Tangent bounds for a 3D quantum dot with 19 electrons (10 up, 9 down) at coupling 1/2

In the 3D continuum and in oscillator units, 19 electrons (10 up, 9 down) have H = Σ (pᵢ² + rᵢ²)/2 + Σ 1/(2rᵢⱼ), with 171 pairs. Bound the lowest energy E.

Final and intermediate bounds are rounded outwards (lower ones down, upper ones up), with their coefficients rounded in the safe direction. Gaps come from the printed bounds.

1. No repulsion. The shells hold 1, 3, 6 up and 1, 3, 5 down, with 28 quanta in all, so E ≥ 28 + 57/2 = 56.5.

2. One tangent. 1/r is convex in r², so 1/r ≥ 3/(2d) − r²/(2d³) for any d > 0, which leaves a solvable oscillator. The sum of rᵢⱼ² is the particle number times the sum of squared distances from the centre of mass, so only the relative modes soften, to a frequency Ω. Here Ω² = 1 − 9.5/d³ and the constant is 128.25/d. Filling shells, the relative modes give at least 55Ω. At and near the optimized d:
d = 2.5: Ω = √(1 − 9.5/2.5³) ≥ 0.6260 and E ≥ 3/2 + 55·0.6260 + 128.25/2.5 = 87.23
d = 2.8: Ω = √(1 − 9.5/2.8³) ≥ 0.7531 and E ≥ 3/2 + 55·0.7531 + 128.25/2.8 ≥ 88.72
d = 3.5: Ω = √(1 − 9.5/3.5³) ≥ 0.8822 and E ≥ 3/2 + 55·0.8822 + 128.25/3.5 ≥ 86.66

3. Onsager's smearing. Smear each electron over a ball of radius 0.37R, which can only lower the repulsion, and add an opposite ball of charge 19 and radius R at their centre of mass. The field's energy is positive, a ball's own is 0.6Q²/radius, and the big one's potential at a distance s is at least 19(3R² − s²)/(2R³). So Σ 1/rᵢⱼ ≥ C/R − Σ rᵢⱼ²/(2R³), with C = 1.5·19² − 0.3·19²·0.37² − 0.6·19² − 0.6·19/0.37 ≥ 279.2, where step 2 had 256.5.
R = 2.8: Ω = √(1 − 9.5/2.8³) ≥ 0.7531 and E ≥ 3/2 + 55·0.7531 + 139.6/2.8 ≥ 92.77

4. A determinant. Fill the unit oscillator's orbitals, labelled by Cartesian quanta: (0,0,0) (1,0,0) (0,1,0) (0,0,1) (2,0,0) (1,1,0) (1,0,1) (0,2,0) (0,1,1) (0,0,2) for spin up; (0,0,0) (1,0,0) (0,1,0) (0,0,1) (2,0,0) (1,1,0) (1,0,1) (0,2,0) (0,1,1) for spin down. The pair distribution follows from the form factors ⟨a|e^(ik·r)|b⟩, quoted without e^(−x/2), where x = k²/2. Each mode contributes the Laguerre polynomial Lₙ(y) on the diagonal, and the squared modulus (m!/n!)y^(n−m)[Lₘ^(n−m)(y)]² between m < n quanta, with y half the square of that component of k.
Averaged over directions, the square of the diagonal form factors' sum is 361 − 1064x/3 + 365x²/3 − 356x³/21 + 149x⁴/180.
Exchange removes the sum of all squared moduli, 10 + 5x² − x³ + x⁴/4 (spin up) and 9 + 61x²/15 − 24x³/35 + 8x⁴/45 (spin down).
Halving the rest, Σ⟨e^(ik·rᵢⱼ)⟩ = (171 − 532x/3 + 56.3x² − 229x³/30 + x⁴/5)e^(−x). By Fourier transformation, xʲe^(−x) adds to ⟨rˢ⟩ the Gaussian's value times (−s/2)(1 − s/2)…(j − 1 − s/2).
In Σ⟨1/rᵢⱼ⟩ the powers of x count as 1, 1/2, 3/4, 15/8, … times √(2/π), which gives (171 − 266/3 + 42.225 − 229/16 + 21/16)·√(2/π) ≤ 89.011.
No particle can lose a quantum, so the centre of mass is in its ground state, and the relative motion has the oscillator energy 28 + 27 = 55, half of it kinetic.

5. The upper bound. Stretching only the relative coordinates by t gives ⟨H⟩ ≤ 3/2 + 55/(2t²) + 55t²/2 + 44.506/t. At t = 1.18, E ≤ 97.26.

Result: 92.77 ≤ E ≤ 97.26. Relative to the trial energy's rise above step 1, 40.76, the gaps are 21.0% (one tangent) and 11.0% (Onsager). The trial state's pairs have an rms distance of 1.18·√(19·55/171) ≈ 2.92 and a mean 1/r of 0.441, where step 2's tangent at d = 2.8 credits them with 0.342.

The smearing and the same determinant at other couplings, with gaps relative to the upper bound's rise above 113/2:
Coupling 0.1: 64.220 ≤ 3/2 + 55·√(1 − 1.9/2.45³) + 27.92/2.45 ≤ E ≤ 3/2 + (55/2)(1.04² + 1/1.04²) + 8.9011/1.04 ≤ 65.229, a gap of 11.6%
Coupling 0.3: 78.925 ≤ 3/2 + 55·√(1 − 5.7/2.6³) + 83.76/2.6 ≤ E ≤ 3/2 + (55/2)(1.11² + 1/1.11²) + 26.7033/1.11 ≤ 81.760, a gap of 11.2%
Coupling 0.75: 109.16 ≤ 3/2 + 55·√(1 − 14.25/2.9³) + 209.4/2.9 ≤ E ≤ 3/2 + (55/2)(1.26² + 1/1.26²) + 66.75825/1.26 ≤ 115.47, a gap of 10.7%
Coupling 1.25: 139.41 ≤ 3/2 + 55·√(1 − 23.75/3.2³) + 349/3.2 ≤ E ≤ 3/2 + (55/2)(1.4² + 1/1.4²) + 111.26375/1.4 ≤ 148.91, a gap of 10.3%
Coupling 2.5: 205.34 ≤ 3/2 + 55·√(1 − 47.5/3.8³) + 698/3.8 ≤ E ≤ 3/2 + (55/2)(1.67² + 1/1.67²) + 222.5275/1.67 ≤ 221.31, a gap of 9.7%

Second case. 19 electrons (10 up, 9 down) have H = Σ (pᵢ² + rᵢ²)/2 + Σ 4/rᵢⱼ, with 171 pairs.

1. No repulsion. As in the last case.

2. One tangent. Here Ω² = 1 − 76/d³ and the constant is 1026/d. Filling shells, the relative modes give at least 55Ω. At and near the optimized d:
d = 4.4: Ω = √(1 − 76/4.4³) ≥ 0.3283 and E ≥ 3/2 + 55·0.3283 + 1026/4.4 ≥ 252.7
d = 5.5: Ω = √(1 − 76/5.5³) ≥ 0.7370 and E ≥ 3/2 + 55·0.7370 + 1026/5.5 ≥ 228.5

3. Onsager's smearing. Smear each electron over a ball of radius 0.37R, which can only lower the repulsion, and add an opposite ball of charge 19 and radius R at their centre of mass. The field's energy is positive, a ball's own is 0.6Q²/radius, and the big one's potential at a distance s is at least 19(3R² − s²)/(2R³). So Σ 1/rᵢⱼ ≥ C/R − Σ rᵢⱼ²/(2R³), with C = 1.5·19² − 0.3·19²·0.37² − 0.6·19² − 0.6·19/0.37 ≥ 279.2, where step 2 had 256.5.
R = 4.4: Ω = √(1 − 76/4.4³) ≥ 0.3283 and E ≥ 3/2 + 55·0.3283 + 1116.8/4.4 ≥ 273.3

4. A determinant. As in the last case.

5. The upper bound. Stretching only the relative coordinates by t gives ⟨H⟩ ≤ 3/2 + 55/(2t²) + 55t²/2 + 356.05/t. At t = 1.9, E ≤ 295.8.

Result: 273.3 ≤ E ≤ 295.8. Relative to the trial energy's rise above step 1, 239.3, the gaps are 18.0% (one tangent) and 9.4% (Onsager). The trial state's pairs have an rms distance of 1.9·√(19·55/171) ≈ 4.70 and a mean 1/r of 0.274, where step 2's tangent at d = 4.4 credits them with 0.211.

The smearing and the same determinant at other couplings, with gaps relative to the upper bound's rise above 113/2:
Coupling 0.8: 112.34 ≤ 3/2 + 55·√(1 − 15.2/2.96³) + 223.36/2.96 ≤ E ≤ 3/2 + (55/2)(1.28² + 1/1.28²) + 71.2088/1.28 ≤ 118.98, a gap of 10.6%
Coupling 2.4: 200.44 ≤ 3/2 + 55·√(1 − 45.6/3.8³) + 670.08/3.8 ≤ E ≤ 3/2 + (55/2)(1.65² + 1/1.65²) + 213.6264/1.65 ≤ 215.95, a gap of 9.7%
Coupling 6: 353.4 ≤ 3/2 + 55·√(1 − 114/4.94³) + 1675.2/4.94 ≤ E ≤ 3/2 + (55/2)(2.2² + 1/2.2²) + 534.066/2.2 ≤ 383.1, a gap of 9.1%
Coupling 10: 491.7 ≤ 3/2 + 55·√(1 − 190/5.8³) + 2792/5.8 ≤ E ≤ 3/2 + (55/2)(2.55² + 1/2.55²) + 890.11/2.55 ≤ 533.7, a gap of 8.8%
Coupling 20: 775.3 ≤ 3/2 + 55·√(1 − 380/7.27³) + 5584/7.27 ≤ E ≤ 3/2 + (55/2)(3.2² + 1/3.2²) + 1780.22/3.2 ≤ 842.2, a gap of 8.5%